Twelve strictly correlated electrons in a Gaussian dot with a dome-shaped core

In the continuous plane, twelve electrons have a density ρ that is the sum of a part ∝ (1 − r²/4) for r < 2, holding 6, and a part ∝ exp(−r²/25), holding 6. Pairs at distance d repel with w = 1/d. V is the least mean repulsion of any plan, a joint distribution of the 12 positions with density ρ.

Bounds on V and on integrals are rounded outwards (lower ones down, upper ones up), and percentages come from the printed numbers unless stated otherwise. The tangent's constant term is rounded down.

For a closed-form bound, project each position stereographically to a unit vector X in three dimensions, with r = 1.4 on the equator. Then 1/d = cc′/|X − X′| for c² = 2.8/(1.96 + r²). By its tangent in |X − X′|² near 1.5², 1/|X − X′| is at least 0.7037 + 0.2963 X·X′. The pair sums are squares of Σc and ΣcX less self-terms, and a mean square is at least the squared mean. With ∫ρc ≥ 8.363, ∫ρc² ≤ 7.007 and |∫ρcX| ≥ 0.66, this gives V ≥ ½[0.7037(8.363² − 7.007) + 0.2963(0.66² − 7.007)] ≥ 21.1.

Upper bounds. The mean number N(r) within r is 1, 2, … at r = 0.566, 0.818, 1.03, 1.22, 1.42, 1.65, 2.13, 3.18, 4.16, 5.24, 6.69. Cut ρ into 2400 thin annuli of equal weight, deal them into 200 equally likely configurations, optimize each one's angles and rotate it at random. Placing electrons at N(r) = t, 1 + t, 2 + t, … for 0 < t < 1 gives V ≤ 23.226, the zigzag t, 2 − t, 2 + t, 4 − t, 4 + t, … gives 23.142, and annealing the deal gives 23.115 (10 s).

Lower bounds. Suppose w ≥ g = u(r) + u(r′) + Σ_{l≤L} K_l(r, r′) cos lθ at all radii and mutual angles θ, where each kernel K_l is positive semidefinite. Summed over all pairs and self-pairs, its term is a sum of squared multipole moments, which average at least those of ρ (zero for l > 0). So V ≥ 11∫ρu + ½∬ρρK₀ − ½Σ∫ρK_l(r, r). A semidefinite program finds g in 20 radial splines, and interval arithmetic checks it everywhere, lowering it slightly where needed. Gaps to the best plan are relative to its repulsion:
L | unknowns | V ≥ | gap | time | g at r = r′ = 1.6
0 | 210 | 17.660 | 24% | 5 s | 0.312
1 | 420 | 21.673 | 6.2% | 8 s | 0.435 + 0.160 cos θ
2 | 630 | 22.764 | 1.5% | 9 s | 0.502 + 0.253 cos θ + 0.063 cos 2θ
3 | 840 | 23.045 | 0.30% | 12 s | 0.539 + 0.308 cos θ + 0.102 cos 2θ + 0.025 cos 3θ
4 | 1050 | 23.079 | 0.16% | 13 s | 0.556 + 0.335 cos θ + 0.123 cos 2θ + 0.038 cos 3θ + 0.008 cos 4θ
6 | 1470 | no gain | 0.16% | 21 s | 0.556 + 0.336 cos θ + 0.123 cos 2θ + 0.038 cos 3θ + 0.008 cos 4θ
Terms of g under 0.0005 in size are left out.

So 23.079 ≤ V ≤ 23.115. What follows is uncertified. In the best plan, multipole fluctuations account for 5% of the unrounded gap (l = 0), 5% (l = 1) and 2% (l = 3). The rest is any other l, w − g on the plan's pairs, and discretization.

The bound's derivative approximates the Kantorovich potential v = δV/δρ; a trap −v would balance the repulsion. The last three columns are averages over the best plan, for an electron at r and for the count within r:
r | N(r) | ρ | v − v(9.2) | r² × outward force | distance to nearest neighbour | count's variance
0.25 | 0.20 | 1.0 | 5.85 | 0.04 | 1.1 | 0.16
0.44 | 0.61 | 0.98 | 5.70 | 0.19 | 1.1 | 0.24
0.77 | 1.79 | 0.89 | 5.25 | 1.00 | 1.1 | 0.44
1 | 2.86 | 0.79 | 4.83 | 1.89 | 1.1 | 0.17
1.3 | 4.39 | 0.62 | 4.24 | 3.30 | 1.1 | 0.52
1.5 | 5.37 | 0.49 | 3.87 | 4.20 | 1.2 | 0.56
1.8 | 6.51 | 0.25 | 3.34 | 5.20 | 1.3 | 0.27
3 | 7.81 | 0.053 | 1.96 | 7.26 | 2.3 | 0.18
4.2 | 9.04 | 0.038 | 1.22 | 8.43 | 3.3 | 0.42
5.5 | 10.21 | 0.023 | 0.722 | 9.21 | 4.3 | 0.62
7.6 | 11.40 | 0.0076 | 0.236 | 10.06 | 6.1 | 0.24
9.2 | 11.80 | 0.0026 | 0 | 10.50 | 7.3 | 0.16

How closely the rounded series for g follow w at r = r′ = 1.6 (rounded and not yet lowered, they can slightly exceed it):
θ | w | L = 1 | L = 2 | L = 4 | L = 6
15° | 2.394 | 0.590 | 0.801 | 1.017 | 1.018
30° | 1.207 | 0.574 | 0.753 | 0.904 | 0.904
45° | 0.817 | 0.548 | 0.681 | 0.758 | 0.759
60° | 0.625 | 0.515 | 0.597 | 0.620 | 0.621
75° | 0.513 | 0.476 | 0.513 | 0.513 | 0.514
90° | 0.442 | 0.435 | 0.439 | 0.441 | 0.441
105° | 0.394 | 0.394 | 0.382 | 0.394 | 0.393
120° | 0.361 | 0.355 | 0.344 | 0.361 | 0.361
150° | 0.324 | 0.296 | 0.314 | 0.323 | 0.323
180° | 0.312 | 0.275 | 0.312 | 0.314 | 0.313

Each program's dual is a relaxed pair distribution. In any plan 12 + 2⟨Σ_{i<j} cos lθ⟩ is a mean square, but these distributions need to keep it nonnegative only for l ≤ L:
l | L = 1 | L = 2 | L = 4 | L = 6 | plan
1 | 0.2 | 0.3 | 0.04 | 0.04 | 0.02
2 | −111 | 0.4 | 1.9 | 1.9 | 2.0
3 | 41 | −93 | 0.7 | 0.6 | 0.1
4 | 118 | 55 | 8 | 9 | 9
5 | −30 | 8 | 8 | 10 | 0.6
6 | −69 | 79 | 33 | 38 | 37

Some of the plan's configurations, as radii and angles from the outermost, with their repulsion before rounding:
10 at 0°, 4.3 at 173°, 4.2 at 248°, 4.1 at 99°, 2.7 at 317°, 2.5 at 30°, 1.3 at 209°, 1.3 at 140°, 1.1 at 277°, 1.0 at 72°, 0.89 at 353°, 0.18 at 177°: repulsion 22.9
8.7 at 0°, 5.2 at 155°, 4.7 at 234°, 3.8 at 78°, 2.8 at 305°, 1.8 at 13°, 1.4 at 195°, 1.3 at 127°, 1.1 at 259°, 0.93 at 63°, 0.76 at 330°, 0.31 at 174°: repulsion 23.1
7.9 at 0°, 5.6 at 148°, 5.4 at 233°, 3.4 at 71°, 2.8 at 303°, 1.6 at 9°, 1.6 at 190°, 1.4 at 123°, 1.2 at 253°, 0.84 at 61°, 0.72 at 321°, 0.40 at 178°: repulsion 23.1
7.5 at 0°, 6.0 at 144°, 5.7 at 236°, 3.3 at 69°, 2.6 at 305°, 1.8 at 188°, 1.5 at 9°, 1.4 at 122°, 1.2 at 251°, 0.78 at 62°, 0.69 at 317°, 0.47 at 181°: repulsion 23.1
7.1 at 0°, 6.3 at 141°, 6.0 at 240°, 3.1 at 68°, 2.5 at 305°, 1.9 at 187°, 1.5 at 9°, 1.4 at 123°, 1.3 at 249°, 0.73 at 64°, 0.66 at 314°, 0.54 at 182°: repulsion 23.1